From D towards DQG, one inequality at a time: SCl at 2.4 Å, (9e, 6o)

The bond is stretched from 2.00 to 2.4 Å. H is the Coulomb Hamiltonian of 9 electrons in the 6 natural orbitals of a ²B₁ CASSCF/cc-pVDZ solution, with 12 inner orbitals (8 a₁, 2 b₁, 2 b₂) kept full. This finite model is defined by its integrals in double precision, and its lower bounds say nothing about the continuum.

Orbitals (C2v labels; main atomic weights):
1 (b₂): π; Cl 3p 82%, S 3p 18%
2 (b₂): π*; S 3p 82%, Cl 3p 18%
3 (b₁): Cl 3pπ
4 (a₁): σ; Cl 3p 58%, S 3p 40%
5 (b₁): S 3pπ
6 (a₁): σ*; S 3p 57%, Cl 3p 39%

The determinant Φ with occupations |222210⟩ and unpaired spins up lies at −856.9625 hartree. E is H's lowest doublet eigenvalue, in millihartree (mEh) from there, and −E will be called the correlation energy. Starting from the D lower bound, how much does each short violated inequality of type Q or G buy?

Energy bounds are rounded outwards (lower ones down, upper ones up). The gaps and percentages that follow come from the printed numbers.

⟨H⟩ is linear in the one- and two-electron density matrices (the moments), so its minimum under conditions that every state obeys is a lower bound, here certified in interval arithmetic. The minimizing moments are called the optimum. With annihilators a, occupations n = a†a and their total N, ⟨B†B⟩ ≥ 0 for any linear combination B of monomials aa (D), a†a† (Q) or a†a (G). With S_z = S = 1/2, the sum rules are ⟨X(N↑ − 5)⟩ = ⟨X(N↓ − 4)⟩ = ⟨XS₊⟩ = 0 for X = 1 or a†a.

Full CI (18 ²B₁ functions) gives a state Ψ with the leading weights |222210⟩ 0.923, |222012⟩ 0.054, |222111⟩ 0.0094, |221121⟩ 0.0088, |221022⟩ 0.0019, |202212⟩ 0.0018 and occupations 2.000, 1.996, 1.988, 1.870, 1.011, 0.135. Ψ proves E ≤ −41.053 and is numerically exact, so a lower bound's gap to that is its own slack. D gives E ≥ −3756.4, a gap of 9050% of the correlation energy, and DQG gives E ≥ −41.671 (1.5%, in 0.2 s). Each step below finds a few monomials that expose a violation in the last optimum, imposes the condition on all their combinations (a small block of its matrix), and minimizes again. Progress is given as a share of the way from D to DQG. Moments are uncertified, and those of the D optimum include the occupations 3.403, 1.097, 0.683, 0.000, 3.817, 0.000.

Step 1. The optimum violates G on orbitals 1 [π] and 5 [S 3pπ]. For B = a†₅↑a₁↓, B†B = n₁↓(1−n₅↑) = n₁↓ − n₁↓n₅↑ has the mean 0.006 in Ψ, but −5.577 in that optimum. Then E ≥ −3727.3, up by 29.1, and 0.8% of the way.

Step 2. The optimum violates G on orbitals 1 [π] and 5 [S 3pπ]. For B = a†₁↑a₅↓, B†B = (1−n₁↑)n₅↓ = n₅↓ − n₁↑n₅↓ has the rounded mean 0.000 in Ψ, but −4.045 in that optimum. Then E ≥ −3711.4, up by 15.9, and 1.2% of the way.

Step 3. The optimum violates G on orbitals 1 [π], 2 [π*], 3 [Cl 3pπ] and 5 [S 3pπ]. Take B₁ = a†₅↑a₂↑ and B₂ = a†₃↑a₁↑.
rounded mean of | Ψ | after step 2
B₁†B₁ = n₂↑(1−n₅↑) = n₂↑ − n₂↑n₅↑ | 0.006 | −0.067
B₂†B₂ = n₁↑(1−n₃↑) = n₁↑ − n₁↑n₃↑ | 0.001 | −1.042
B₁†B₂ = a†₂↑a₅↑a†₃↑a₁↑ = −a†₂↑a†₃↑a₅↑a₁↑ | 0.000 | 3.032
The last column's −1.042 for B₂ is already impossible, and the cross term makes it worse. For B = B₁ − B₂, ⟨B†B⟩ = −0.067 − 1.042 − 2×3.032 = −7.173, against 0.007 in Ψ. Then E ≥ −3706.0, up by 5.4, and 1.4% of the way.

Step 4. The optimum violates G on orbitals 2 [π*] and 3 [Cl 3pπ]. For B = a†₃↑a₂↑, B†B = n₂↑(1−n₃↑) = n₂↑ − n₂↑n₃↑ has the mean 0.001 in Ψ, but −2.532 in that optimum. Then E ≥ −3703.1, up by 2.9, and 1.4% of the way.

Step 5. The optimum violates G on orbitals 3 [Cl 3pπ] and 5 [S 3pπ]. For B = a†₃↑a₅↑, B†B = (1−n₃↑)n₅↑ = n₅↑ − n₃↑n₅↑ has the mean 0.001 in Ψ, but −2.782 in that optimum. Then E ≥ −3700.5, up by 2.6, and 1.5% of the way.

Step 6. The optimum violates G on orbitals 1 [π], 2 [π*], 3 [Cl 3pπ] and 5 [S 3pπ]. Take B₁ = a†₅↑a₁↓ and B₂ = a†₂↑a₃↓.
rounded mean of | Ψ | after step 5
B₁†B₁ = n₁↓(1−n₅↑) = n₁↓ − n₁↓n₅↑ | 0.006 | 0.000
B₂†B₂ = (1−n₂↑)n₃↓ = n₃↓ − n₂↑n₃↓ | 0.002 | −0.521
B₁†B₂ = a†₁↓a₅↑a†₂↑a₃↓ = −a†₁↓a†₂↑a₅↑a₃↓ | 0.000 | −2.507
The last column's −0.521 for B₂ is already impossible, and the cross term makes it worse. For B = B₁ + B₂, ⟨B†B⟩ = 0.000 − 0.521 − 2×2.507 = −5.535, against 0.008 in Ψ. Then E ≥ −3696.6, up by 3.9, and 1.6% of the way.

Step 7. The optimum violates G on orbitals 3 [Cl 3pπ] and 5 [S 3pπ]. For B = a†₅↑a₃↓, B†B = n₃↓(1−n₅↑) = n₃↓ − n₃↓n₅↑ has the mean 0.006 in Ψ, but −2.504 in that optimum. Then E ≥ −3689.8, up by 6.8, and 1.8% of the way.

Step 8. The optimum violates G on orbitals 1 [π] and 2 [π*]. For B = a†₂↑a₁↓, B†B = n₁↓(1−n₂↑) = n₁↓ − n₁↓n₂↑ has the mean 0.002 in Ψ, but −2.593 in that optimum. Then E ≥ −3679.7, up by 10.1, and 2.1% of the way.

Step 9. The optimum violates G on orbitals 4 [σ] and 5 [S 3pπ]. For B = a†₅↑a₄↓, B†B = n₄↓(1−n₅↑) = n₄↓ − n₄↓n₅↑ has the rounded mean 0.000 in Ψ, but −2.184 in that optimum. Then E ≥ −3675.5, up by 4.2, and 2.2% of the way.

Step 10. The optimum violates G on orbitals 4 [σ] and 5 [S 3pπ]. For B = a†₅↓a₄↑, B†B = n₄↑(1−n₅↓) = n₄↑ − n₄↑n₅↓ has the mean 0.927 in Ψ, but −1.329 in that optimum. Then E ≥ −3672.1, up by 3.4, and 2.3% of the way.

Some later steps, taken in the same way:
step | type | the block's lowest eigenvalue | E ≥ | of the way | gap over −E
15 | G | −1.2 | −3653.1 | 2.8% | 8798%
20 | Q | −0.99 | −3624.3 | 3.6% | 8728%
30 | G | −0.90 | −3483.4 | 7.3% | 8385%
40 | G | −0.83 | −3089.7 | 18% | 7426%

At step 10, withdrawing the block of step 1, 2, 3, 4, 5, 6, 7, 8, 9 or 10 would cost under 0.1, 10.8, 1.2, 3.4, 1.1, 22.3, 21.6, 12.1, 6.1 or 3.4 mEh. After step 40, the whole matrices still have an eigenvalue of −0.99 in Q and −5.0 in G.